Which operators carry a lower bound: one N=O bond and two lone pairs of nitrosomethane with its N–O bond stretched to 1.40 Å

Nitrosomethane (CH₃NO, SMILES CN=O), with its N–O bond stretched from 1.21 to 1.40 Å. Its heavy atoms lie in the xy plane. We keep 8 electrons in 6 localized RHF/6-31G* orbitals, and freeze the other 16. Filled in the mean field: 1 = s(O), 2 = σ(N–O), 3 = p(O), 4 = πz(N–O). Empty: 5 = πz*(N–O), 6 = σ*(N–O).

Let a_p and b_p remove an up and a down electron from orbital p, and E_pq = a_p†a_q + b_p†b_q. Then H = Σ h_pq E_pq + ½ Σ (pq|rs) (E_pq E_rs − δ_qr E_ps) is defined by these rounded integrals, with h_pq = h_qp and (pq|rs) = (qp|rs) = (rs|pq). Any others are set to zero. That can drop small repulsion integrals. With that and the rounding, this H is only a model of the active space. Energies are in millihartree.
h11 = −5393, h22 = −5066, h33 = −4947, h44 = −4352, h55 = −3673, h66 = −4130, h12 = −404, h13 = 1, h16 = 118, h23 = 10, h26 = 786, h36 = −18, h45 = 814
(11|11) = 848, (11|22) = 545, (11|33) = 752, (11|44) = 579, (11|55) = 469, (11|66) = 573, (22|22) = 793, (22|33) = 597, (22|44) = 578, (22|55) = 566, (22|66) = 725, (33|33) = 791, (33|44) = 571, (33|55) = 470, (33|66) = 595, (44|44) = 557, (44|55) = 517, (44|66) = 566, (55|55) = 587, (55|66) = 578, (66|66) = 719
(12|12) = 35, (13|13) = 139, (14|14) = 82, (15|15) = 54, (16|16) = 63, (23|23) = 37, (24|24) = 50, (25|25) = 23, (26|26) = 208, (34|34) = 25, (35|35) = 14, (36|36) = 30, (45|45) = 176, (46|46) = 27, (56|56) = 34
(11|12) = −15, (11|16) = 59, (11|23) = −2, (11|26) = −183, (11|36) = 4, (11|45) = −210, (22|12) = 54, (22|16) = −81, (22|26) = −19, (22|36) = 2, (22|45) = −21, (33|12) = 35, (33|13) = −2, (33|16) = −12, (33|23) = −3, (33|26) = −176, (33|36) = 5, (33|45) = −176, (44|12) = 29, (44|16) = −32, (44|26) = −64, (44|36) = 2, (44|45) = −80, (55|12) = 12, (55|16) = −40, (55|26) = 43, (55|45) = 44, (66|12) = 32, (66|16) = −58, (66|23) = −2, (66|26) = −19, (66|36) = 2, (66|45) = −22
(12|16) = −41, (12|26) = −28, (12|45) = −12, (13|23) = 37, (13|36) = −27, (14|15) = −66, (14|24) = 30, (14|25) = −11, (14|46) = −17, (14|56) = 14, (15|24) = −25, (15|25) = 4, (15|46) = 9, (15|56) = −15, (16|26) = −12, (16|45) = −22, (23|36) = −29, (24|25) = 4, (24|46) = −8, (24|56) = 35, (25|46) = 23, (25|56) = 10, (26|36) = −3, (26|45) = 152, (34|35) = −18, (36|45) = −2

E₀ is the lowest energy of this finite-basis H for 8 electrons with total spin 0. ⟨H⟩ is linear in the moments γ_pq = ⟨E_pq⟩ and Γ(pq|rs) = ⟨E_pq E_rs⟩ − δ_qr γ_ps, the spin-free one- and two-electron reduced density matrices (RDMs). As H is real, we can take the state to be real, with γ_pq = γ_qp and Γ(pq|rs) = Γ(rs|pq) = Γ(qp|sr). Minimizing ⟨H⟩ over all values of the moments that meet a chosen set of necessary conditions is a semidefinite program, and gives a lower bound (the variational 2-RDM method, or bootstrap).

Our operators are the excitations E_pq, the triplet excitations M_pq = √6 b_p†a_q, the singlet pairs S_pq = b_q a_p + b_p a_q, the triplet pairs T_pq = √6 a_q a_p, the hole pairs S† and T†, and c_p = √2 a_p and c†. The square roots only clear fractions. Averaging a state over all directions of its spin leaves γ and Γ unchanged, so we always do so, for trial states too. Then γ and Γ determine the averages of our operators' products. Normal ordering gives
⟨E_pq†E_rs⟩ = δ_pr γ_qs + Γ(qp|rs)
⟨M_pq†M_rs⟩ = 3δ_pr γ_qs − Γ(qp|rs) − 2Γ(qs|rp)
⟨S_pq†S_rs⟩ = Γ(pr|qs) + Γ(ps|qr)

The N-representability conditions that we impose are:
- Sum rules, two for the number of electrons and one for the total spin: R = Σ γ_pp − 8, R_pq = Σ_r Γ(pq|rr) − 7γ_pq and V_pq = Σ_r Γ(pr|rq) + 2γ_pq are zero.
- Box bounds: 0 ≤ γ_pp ≤ 2, 0 ≤ Γ(pp|qq) ≤ 4, and any other γ is within ±1 and Γ within ±2.
- ⟨A†A⟩ ≥ 0 for each single operator A above.
- The square O†O has ⟨O†O⟩ ≥ 0 for every real combination O of the operators in a chosen basis, so that their moment matrix ⟨A†B⟩ is positive semidefinite. It has a block for each type of operator, and the constant 1 counts as type E. Complete blocks give the P (S, T), Q (S†, T†) and G (E, M) conditions.

This H is small enough to diagonalize, so we do that first. To make a trial state, we take the main kets of the exact lowest state, and optimize and round their amplitudes. This trial state, which we don't normalize, gives an upper bound. In its kets, pq creates the singlet pair a_p†b_q† + a_q†b_p†, and pp creates a_p†b_p†.
ψ = 200|11 22 33 44⟩ − 47|11 22 33 55⟩ − 19|11 33 44 66⟩ + 16|11 22 33 45⟩ − 11|11 26 33 45⟩ + 8|11 33 55 66⟩ + 7|11 24 33 56⟩ + 5|16 22 33 45⟩ − 5|22 33 44 66⟩ − 4|11 22 33 66⟩ − 4|11 22 44 66⟩ − 4|11 26 33 44⟩ + 4|11 26 33 55⟩ − 4|12 33 44 66⟩ − 4|22 33 44 55⟩ − 2|11 33 44 55⟩ + 2|12 33 55 66⟩ − 2|16 22 33 55⟩
Its energy is U ≈ −22885.093, and its correlation energy, counted from its first ket, is 110. The orbitals hold 1.99, 1.96, 2.00, 1.86, 0.14 and 0.05 electrons. By the gap we mean U minus the lower bound, and by a gain or loss a rise or fall of the lower bound. We also use E₀ to judge our progress and decide when to stop.

We start with all 157 operators in the basis. The bound is then −22891.07, and the gap is 5.98. Adding the T1 and T2 conditions as well, ⟨O†O + OO†⟩ ≥ 0 for every cubic O, would leave 1.239. The question is which of our operators the bound needs, if we let the gap grow to a limit of about 50. Choices are made before rounding, and ties or very near ties are broken arbitrarily. Gains, losses and computed bounds follow from the rounded gaps, so a very small gain or loss shows as zero. Moments, matrix entries, weights and other diagnostics are each rounded from unrounded values, so they can disagree in the last digits, or show as zero when small. Numbers are computed in floating point unless they are called proved. Proved bounds are rounded outwards, and the windows between them come from the printed numbers, as do percentages. By the minimizer we mean the optimal moments, taken near their analytic centre if they aren't unique.

Leaving aside the smallest blocks:
block | operators | gap without it | gap with no other block
E | 37 | 267.7 | 85.3
M | 36 | 8.69 | 1143
S | 21 | 7.08 | 5535
S† | 21 | 20.94 | 4127
T | 15 | 5.98 | 11668
T† | 15 | 6.97 | 11325

The dual solution is a certificate: it writes ⟨H⟩ as the bound plus nonnegative terms, such as weighted squares. A term's slack is its value in ψ, so the slacks add up to the gap and show where the bound, or ψ, falls short. In a tight certificate, an operator's square can therefore have a large weight only if the operator nearly annihilates ψ. A certificate's split into squares isn't unique, so squares that we quote in different places can come from different splits.

These are some of the certificate's main squares:
weight | operator | slack
448 | E26 + 0.34 E45 + 0.29 E55 − 0.79 + … | 1.5
120 | E45 + 0.44 E55 + 0.32 E66 − 1.46 + … | 1.2
84 | E56 + 0.57 E42 + 0.25 E25 + 0.23 E14 + … | 0.4
59 | M11 − 0.54 M45 + 0.3 M55 + 0.24 M66 + … | 0.3
45 | M26 − 0.36 M22 − 0.32 M66 − 0.29 M44 + … | 0.1
37 | S66 + 0.39 S55 + 0.11 S22 + 0.11 S44 + … | 0.1
32 | E22 + 0.98 E12 + 0.77 E66 − 0.61 E44 + … | 0.2
Since E26 puts an electron into the nearly full σ(N–O), it nearly annihilates ψ, and its square averages to only 0.061 there.
Since E56 takes an electron from the nearly empty σ*(N–O), it nearly annihilates ψ, and its square averages to only 0.050 there.
To see why S66 and S22 go together, note that S66|11 33 44 66⟩ = S22|11 22 33 44⟩. These kets have amplitudes −19 and 200 in ψ, so they cancel in S66 + 0.095 S22. Its square averages to 0.010 in ψ, against 0.047 for S66 alone.

Losses from leaving out sum rules instead: the R_pp → 0.00; the other R_pq → 0.00; the spin rules → 0.63; all but R → 0.94.

We first remove the whole of blocks T, c and c†, which leaves a gap of 5.98. We then try removing each operator in turn, and drop E13, E31, E33, E34, E35, E43, E53, M13, M14, M15, M23, M24, M25, M31, M32, M33, M34, M35, M36, M41, M42, M43, M46, M51, M52, M53, M56, M63, M64, M65, S13, S14, S15, S16, S23, S24, S25, S26, S34, S35, S36, S45, S46, S56, S36†, T13†, T14†, T15†, T16†, T23†, T24†, T25†, T34†, T35†, T36†, T46† and T56†, which add little. That leaves a gap of 6.21. From here we remove one operator at a time. Removing an operator is like adding an infinite ε to its diagonal entry in the moment matrix. As ε grows, the bound falls at the rate Z, the operator's diagonal entry in the certificate's Gram matrix. But Z shrinks as other operators take over, at first over the range r = −Z/(dZ/dε). So Zr is a rough guide to the loss. It is usually too low, and far too low if the others can't take over fully. One extra solve gives Z and r for every operator, from the interior-point solver's Hessian on the central path at a barrier weight of gap/200. The first time, we try every removal by solving again. After that we try the four with the least Zr, five at random, and those that lost least when last tried. We take the one that loses least, and the tables show it with a random sample of the others that we tried.

Next we remove these, with the gap after each: M21 → 6.27; M61 → 6.34; M12 → 6.40; S34† → 6.46; S35† → 6.46; S12 → 6.63; S11 → 6.85.

With 66 operators left, the gap is 6.85. We try 10 removals, and show 9.
operator | Z | r | Zr | loss
E14 | 43 | 0.011 | 0.47 | 0.61
E23 | 1.4 | 0.033 | 0.046 | 2.01
E32 | 10 | 0.0080 | 0.080 | 2.09
E66 | 107 | 0.031 | 3.3 | 358
M16 | 21 | 0.016 | 0.34 | 0.86
S33 | 0.081 | 2.5 | 0.20 | 0.21
S46† | 2.5 | 0.12 | 0.30 | 0.55
S56† | 0.91 | 0.78 | 0.71 | 1.04
T12† | 14 | 0.0046 | 0.064 | 0.26
We remove S33, which takes a singlet pair from p(O).

Next we remove these, with the gap after each: E64 → 7.28; T12† → 7.59.

With 63 operators left, the gap is 7.59. We try 14 removals, and show 7.
operator | Z | r | Zr | loss
E11 | 19 | 0.0087 | 0.17 | 4.32
E23 | 1.8 | 0.029 | 0.052 | 1.97
E41 | 1.9 | 0.092 | 0.17 | 0.27
E51 | 0.21 | 1.0 | 0.21 | 0.48
E63 | 0.20 | 1.2 | 0.24 | 0.30
M54 | 1.2 | 1.9 | 2.3 | 2.84
S66 | 29 | 0.038 | 1.1 | 2.49
We remove E41, which moves an electron from s(O) to πz(N–O).
The new minimizer has Γ(24|56) = −0.079 (−0.072 in ψ; coefficient 70 in ⟨H⟩, counting every term with this moment) and Γ(56|65) = −0.006 (0.001 in ψ; coefficient 34 in ⟨H⟩). For A = E56, B = E42, C = E41 and D = E52,
⟨A†A⟩ = γ66 + Γ(56|65) = 0.0499
⟨A†B⟩ = Γ(24|56) = −0.07924, ⟨B†B⟩ = γ22 + Γ(24|42) = 0.1490
⟨A†C⟩ = Γ(14|56) = 0.0161, ⟨B†C⟩ = γ12 + Γ(14|42) = 0.0035, ⟨C†C⟩ = γ11 + Γ(14|41) = 0.15
⟨A†D⟩ = γ26 + Γ(25|56) = −0.0488, ⟨B†D⟩ = Γ(24|52) = −0.118, ⟨C†D⟩ = Γ(14|52) = −0.003, ⟨D†D⟩ = γ22 + Γ(25|52) = 1.80
So O = A + 0.6B − 0.1C + 0.06D has ⟨O†O⟩ = −0.0015, against 0.0053 in ψ.

Next we remove E63, which leaves a gap of 8.15.

With 61 operators left, the gap is 8.15. We try 12 removals, and show 6.
operator | Z | r | Zr | loss
E11 | 17 | 0.0085 | 0.14 | 4.23
E14 | 25 | 0.0076 | 0.19 | 0.22
E23 | 2.0 | 0.028 | 0.056 | 2.04
E32 | 8.3 | 0.010 | 0.083 | 2.11
E51 | 0.18 | 1.0 | 0.18 | 0.40
S66† | 2.1 | 2.3 | 4.8 | 65.7
We remove E14, which moves an electron from πz(N–O) to s(O).
The new minimizer has Γ(25|52) = −0.153 (−0.137 in ψ; coefficient 23 in ⟨H⟩) and Γ(14|52) = −0.004 (0.001 in ψ; coefficient −22 in ⟨H⟩). For A = E25, B = E14, C = E46 and D = E65,
⟨A†A⟩ = γ55 + Γ(25|52) = 0.0062
⟨A†B⟩ = Γ(14|52) = −0.0038, ⟨B†B⟩ = γ44 + Γ(14|41) = 0.0077
⟨A†C⟩ = Γ(25|64) = −0.0057, ⟨B†C⟩ = Γ(14|64) = −0.0001, ⟨C†C⟩ = γ66 + Γ(46|64) = 0.0074
⟨A†D⟩ = Γ(25|56) = 0.0123, ⟨B†D⟩ = Γ(14|56) = 0.016, ⟨C†D⟩ = Γ(46|56) = −0.008, ⟨D†D⟩ = γ55 + Γ(56|65) = 0.15
So O = A + 0.7B + 0.6C − 0.1D has ⟨O†O⟩ = −0.0018, against 0.0067 in ψ.

With 60 operators left, the gap is 8.37. We try 13 removals, and show 9.
operator | Z | r | Zr | loss
E23 | 2.1 | 0.029 | 0.061 | 2.03
E32 | 8.1 | 0.011 | 0.089 | 2.08
E42 | 32 | 0.13 | 4.2 | 5.72
E51 | 0.13 | 1.0 | 0.13 | 0.26
S25† | 31 | 0.027 | 0.84 | 2.00
S45† | 9.5 | 0.081 | 0.77 | 436
S46† | 2.1 | 0.15 | 0.32 | 0.62
S55† | 1.1 | 1.1 | 1.2 | 36.9
S56† | 1.2 | 0.85 | 1.0 | 1.63
We remove E51, which moves an electron from s(O) to πz*(N–O). That makes S55† matter more: its loss rises from 36.9 to 136.4.
The new minimizer has Γ(15|51) = −0.158 (−0.139 in ψ; coefficient 54 in ⟨H⟩). For A = E15, B = E56 and C = E51,
⟨A†A⟩ = γ55 + Γ(15|51) = 0.0020
⟨A†B⟩ = Γ(15|65) = −0.0091, ⟨B†B⟩ = γ66 + Γ(56|65) = 0.051
⟨A†C⟩ = Γ(15|15) = −0.073, ⟨B†C⟩ = γ16 + Γ(15|56) = 0.02, ⟨C†C⟩ = γ11 + Γ(15|51) = 1.83
So O = A + 0.2B + 0.04C has ⟨O†O⟩ = −0.0022, against 0.0042 in ψ.

Next we remove E24, which leaves a gap of 9.11.

With 58 operators left, the gap is 9.11. We try 15 removals, and show 6.
operator | Z | r | Zr | loss
E11 | 11 | 0.0089 | 0.10 | 4.92
E21 | 10 | 0.022 | 0.22 | 2.24
E66 | 100 | 0.051 | 5.1 | 378
M11 | 48 | 0.012 | 0.58 | 0.67
M62 | 0.70 | 1.4 | 1.0 | 1.90
S13† | 211 | 0.0038 | 0.80 | 16.67
We remove M11, which flips the spin in s(O).
The new minimizer has Γ(12|21) = −1.941 (−1.950 in ψ; coefficient 35 in ⟨H⟩) and Γ(11|66) = 0.103 (0.093 in ψ). For A = M11, B = M22, C = M66 and D = M16,
⟨A†A⟩ = 3γ11 − 3Γ(11|11) = 0.0126
⟨A†B⟩ = −Γ(11|22) − 2Γ(12|21) = −0.0051, ⟨B†B⟩ = 3γ22 − 3Γ(22|22) = 0.0718
⟨A†C⟩ = −Γ(11|66) − 2Γ(16|61) = −0.0102, ⟨B†C⟩ = −Γ(22|66) − 2Γ(26|62) = −0.0691, ⟨C†C⟩ = 3γ66 − 3Γ(66|66) = 0.0823
⟨A†D⟩ = 3γ16 − 3Γ(11|16) = 0.0024, ⟨B†D⟩ = −2Γ(12|26) − Γ(16|22) = −0.0025, ⟨C†D⟩ = −3Γ(16|66) = 0.0098, ⟨D†D⟩ = 3γ66 − 2Γ(11|66) − Γ(16|61) = 0.010
So O = A + 0.9B + 0.9C − 0.7D has ⟨O†O⟩ = −0.010, against 0.025 in ψ.

Next we remove M22, which leaves a gap of 10.40.

With 56 operators left, the gap is 10.40. We try 12 removals, and show 7.
operator | Z | r | Zr | loss
E22 | 161 | 0.022 | 3.5 | 299
E23 | 5.7 | 0.031 | 0.18 | 2.15
E65 | 1.1 | 0.23 | 0.25 | 1.40
M44 | 3.1 | 0.10 | 0.31 | 0.43
S13† | 227 | 0.0028 | 0.64 | 19.02
S23† | 89 | 0.012 | 1.1 | 11.70
S46† | 3.7 | 0.10 | 0.37 | 0.89
We remove M44, which flips the spin in πz(N–O). That makes the constant matter more: its loss rises from 229.3 to 302.
The new minimizer has Γ(14|46) = −0.037 (−0.003 in ψ; coefficient −34 in ⟨H⟩) and Γ(16|55) = −0.012 (0.015 in ψ; coefficient −80 in ⟨H⟩). For A = M16, B = M44 and C = M55,
⟨A†A⟩ = 3γ66 − 2Γ(11|66) − Γ(16|61) = 0.016
⟨A†B⟩ = −2Γ(14|46) − Γ(16|44) = 0.039, ⟨B†B⟩ = 3γ44 − 3Γ(44|44) = 0.126
⟨A†C⟩ = −2Γ(15|56) − Γ(16|55) = 0.010, ⟨B†C⟩ = −Γ(44|55) − 2Γ(45|54) = −0.105, ⟨C†C⟩ = 3γ55 − 3Γ(55|55) = 0.11
So O = A − 0.8B − 0.7C has ⟨O†O⟩ = −0.043, against 0.022 in ψ.

With 55 operators left, the gap is 10.83. We try 13 removals, and show 8.
operator | Z | r | Zr | loss
E11 | 12 | 0.010 | 0.12 | 56.0
E23 | 6.2 | 0.034 | 0.21 | 2.20
E52 | 0.53 | 1.2 | 0.64 | 1.16
E65 | 1.2 | 0.23 | 0.28 | 1.28
M16 | 20 | 0.014 | 0.28 | 0.69
S22 | 0.39 | 1.4 | 0.55 | 1.07
S33† | 51 | 0.14 | 7.1 | 751
S46† | 5.5 | 0.14 | 0.77 | 40.5
We remove M16, which moves an electron from σ*(N–O) to s(O) and flips its spin.
The new minimizer has Γ(15|56) = −0.030 (−0.007 in ψ; coefficient −30 in ⟨H⟩) and Γ(16|55) = −0.015 (0.015 in ψ; coefficient −80 in ⟨H⟩). For A = M16, B = M55 and C = M45,
⟨A†A⟩ = 3γ66 − 2Γ(11|66) − Γ(16|61) = 0.020
⟨A†B⟩ = −2Γ(15|56) − Γ(16|55) = 0.075, ⟨B†B⟩ = 3γ55 − 3Γ(55|55) = 0.12
⟨A†C⟩ = −2Γ(14|56) − Γ(16|54) = 0.00, ⟨B†C⟩ = −3Γ(45|55) = 0.16, ⟨C†C⟩ = 3γ55 − 2Γ(44|55) − Γ(45|54) = 0.36
So O = A − 0.8B + 0.3C has ⟨O†O⟩ = −0.068, against 0.044 in ψ.

With 54 operators left, the gap is 11.52. We try 17 removals, and show 9.
operator | Z | r | Zr | loss
1 | 1514 | 0.0041 | 6.2 | 302
E11 | 16 | 0.010 | 0.16 | 56.2
E23 | 6.1 | 0.036 | 0.22 | 2.23
E65 | 2.7 | 0.35 | 0.95 | 2.59
M62 | 0.73 | 1.7 | 1.2 | 1.78
S22 | 0.42 | 1.5 | 0.63 | 1.21
S44 | 0.69 | 2.0 | 1.4 | 3.51
S16† | 144 | 0.021 | 3.0 | 233.2
T26† | 41 | 0.011 | 0.45 | 2.37
We remove S22, which takes a singlet pair from σ(N–O).
The new minimizer has Γ(46|46) = −0.142 (−0.04 in ψ; coefficient 27 in ⟨H⟩), Γ(22|22) = 1.92, Γ(24|24) = 0.03, Γ(25|25) = −0.08, Γ(26|26) = −0.22, Γ(44|44) = 1.81, Γ(45|45) = −0.425, Γ(55|55) = 0.123, Γ(56|56) = 0.013 and Γ(66|66) = 0.030. For O = S66 + 0.6 S55 + 0.2 S44 + 0.1 S22,
⟨O†O⟩ = 2Γ(66|66) + 0.72Γ(55|55) + 0.08Γ(44|44) + 0.02Γ(22|22) + 2.4Γ(56|56) + 0.8Γ(46|46) + 0.4Γ(26|26) + 0.48Γ(45|45) + 0.24Γ(25|25) + 0.08Γ(24|24) = 0.332 (diagonal) − 0.391 (cross terms) = −0.059, against 0.018 in ψ.

Next we remove these, with the gap after each: M26 → 13.77; M62 → 14.26; M66 → 15.25; E52 → 16.57.

With 49 operators left, the gap is 16.57. We try 11 removals, and show 7.
operator | Z | r | Zr | loss
E11 | 25 | 0.012 | 0.30 | 55.4
E25 | 18 | 0.041 | 0.74 | 1.91
E44 | 59 | 0.20 | 12 | 341
S55 | 7.5 | 0.12 | 0.90 | 1.57
S23† | 110 | 0.016 | 1.8 | 37.9
T26† | 19 | 0.033 | 0.63 | 2.17
T45† | 37 | 0.021 | 0.78 | 2.17
We remove S55, which takes a singlet pair from πz*(N–O).
The new minimizer has Γ(46|46) = −0.21 (−0.04 in ψ; coefficient 27 in ⟨H⟩), Γ(56|56) = −0.035 (0.01 in ψ; coefficient 34 in ⟨H⟩), Γ(44|44) = 1.80, Γ(45|45) = −0.44, Γ(55|55) = 0.13 and Γ(66|66) = 0.03. For O = S66 + 0.9 S55 + 0.3 S44,
⟨O†O⟩ = 2Γ(66|66) + 1.62Γ(55|55) + 0.18Γ(44|44) + 3.6Γ(56|56) + 1.2Γ(46|46) + 1.08Γ(45|45) = 0.06 + 0.21 + 0.32 − 0.13 − 0.25 − 0.48 = −0.27, against 0.075 in ψ.

Next we remove these, with the gap after each: S44 → 18.14; S66 → 18.14; T26† → 19.62; T45† → 19.62.

With 44 operators left, the gap is 19.62. We try 9 removals, and show 8.
operator | Z | r | Zr | loss
E12 | 85 | 0.013 | 1.1 | 5.54
E16 | 137 | 0.027 | 3.7 | 83.4
E21 | 19 | 0.040 | 0.76 | 3.07
E23 | 8.0 | 0.060 | 0.48 | 2.49
E25 | 7.1 | 0.028 | 0.20 | 1.54
E36 | 59 | 0.052 | 3.1 | 61.4
M54 | 0.50 | 1.9 | 1.0 | 0.72
S24† | 188 | 0.43 | 81 | 258.8
We remove M54, which moves an electron from πz(N–O) to πz*(N–O) and flips its spin.
The new minimizer has Γ(45|55) = −0.092 (−0.04 in ψ; coefficient 88 in ⟨H⟩), Γ(44|55) = 0.096 (0.04 in ψ), γ44 = 1.83, γ45 = 0.110, γ55 = 0.191, Γ(45|45) = −0.435, Γ(45|54) = 0.039 and Γ(55|55) = 0.118. For O = M45 − 0.6 M55 − 0.2 M54,
⟨O†O⟩ = [3γ55 − 2Γ(44|55) − Γ(45|54)] + 0.36[3γ55 − 3Γ(55|55)] + 0.04[3γ44 − 2Γ(44|55) − Γ(45|54)] + 3.6Γ(45|55) + 1.2Γ(45|45) + 0.24[3γ45 − 3Γ(45|55)] = 0.342 + 0.079 + 0.210 − 0.331 − 0.522 + 0.145 = −0.077, against 0.023 in ψ.

With 43 operators left, the gap is 20.34. We try 11 removals, and show 7.
operator | Z | r | Zr | loss
1 | 1682 | 0.0055 | 9.3 | 358
E11 | 30 | 0.011 | 0.33 | 56.7
E12 | 85 | 0.014 | 1.2 | 5.70
E65 | 5.8 | 0.51 | 3.0 | 41.8
E66 | 123 | 0.13 | 16 | 435
M55 | 7.4 | 0.22 | 1.6 | 0.21
S24† | 194 | 0.43 | 83 | 259.8
We remove M55, which flips the spin in πz*(N–O).
The new minimizer has Γ(45|55) = −0.110 (−0.04 in ψ; coefficient 88 in ⟨H⟩), Γ(44|55) = 0.119 (0.04 in ψ), γ55 = 0.201, Γ(45|54) = 0.04 and Γ(55|55) = 0.122. For O = M55 − 0.9 M45,
⟨O†O⟩ = [3γ55 − 3Γ(55|55)] + 0.81[3γ55 − 2Γ(44|55) − Γ(45|54)] + 5.4Γ(45|55) = 0.237 + 0.263 − 0.594 = −0.094, against 0.15 in ψ.

Next we remove these, with the gap after each: M45 → 20.55; E25 → 22.06; E23 → 24.78.

With 39 operators left, the gap is 24.78. We try 10 removals, and show 8.
operator | Z | r | Zr | loss
E21 | 21 | 0.046 | 1.0 | 1.71
E46 | 62 | 0.018 | 1.1 | 42.2
E56 | 59 | 0.19 | 11 | 60.4
E61 | 2.1 | 1.6 | 3.4 | 5.02
S14† | 230 | 0.045 | 10 | 420
S22† | 146 | 0.34 | 50 | 258.2
S23† | 113 | 0.026 | 2.9 | 55.7
S55† | 3.3 | 5.3 | 17 | 250.5
We remove E21, which moves an electron from s(O) to σ(N–O).

Next we remove E61, which leaves a gap of 30.6.

Every removal that we try now would take the gap past our limit, so we stop. A check of all the removals shows that the cheapest, of E32, would raise it to 65.0. We end with these 37 operators, for which the bound is −22915.7 and the gap is 30.6:
Block E: 1, E11, E12, E15, E16, E22, E26, E32, E36, E42, E44, E45, E46, E54, E55, E56, E62, E65, E66
Block S†: all but S34†, S35† and S36†

Losses don't add. Two operators that can stand in for each other lose more together than the sum, and two that need each other lose less. We try a random 40 of the 473 pairs that share an orbital or a block. These are the three that lose most relative to the sum, the two that lose least, and two more at random:
A | B | without A | without B | without both
E12 | S16† | 97.8 | 237.6 | 1021
E26 | E32 | 339 | 34.4 | 358
E26 | E45 | 339 | 439 | 1174
E26 | S66† | 339 | 250.8 | 945
S13† | S24† | 124.1 | 317 | 347
S14† | S15† | 476 | 348 | 616
S16† | S22† | 237.6 | 329 | 564

The sum-of-squares certificate for the conditions that we chose, rounded to rational numbers and verified in exact arithmetic, proves E₀ ≥ −22915.7. These are some of its main squares:
weight | operator | slack
317 | E26 + 0.54 E55 + 0.49 E22 − 1.69 + … | 4.6
170 | S24† − 0.18 S46† + 0.17 S25† + 0.12 S56† | 0.4
136 | S22† − 0.33 S16† + 0.15 S66† − 0.13 S26† + … | 1.5
104 | E45 + 0.9 E55 + 0.59 E44 − 1.86 + … | 2.5
64 | E56 + 0.78 E42 − 0.37 E15 + 0.16 E65 | 2.0
52 | E66 + 0.82 E22 + 0.37 E11 − 2.2 + … | 0.5
Note that S24†|11 24 33 56⟩ = −2 S56†|11 22 33 44⟩ and S24†|11 26 33 45⟩ = S56†|11 22 33 44⟩. In ψ, |11 24 33 56⟩, |11 26 33 45⟩ and |11 22 33 44⟩ have amplitudes 7, −11 and 200, so they cancel in S24† + 0.12 S56†. Its square averages to 0.0028 in ψ, against 0.032 for S24† alone.

With the trial state, we have proved −22915.7 ≤ E₀ ≤ −22885.0, a window of 30.7, or 28% of ψ's correlation energy. Our earlier diagonalization gave E₀ ≈ −22885.9, so the lower bound is off by 29.8 and the upper by 0.9.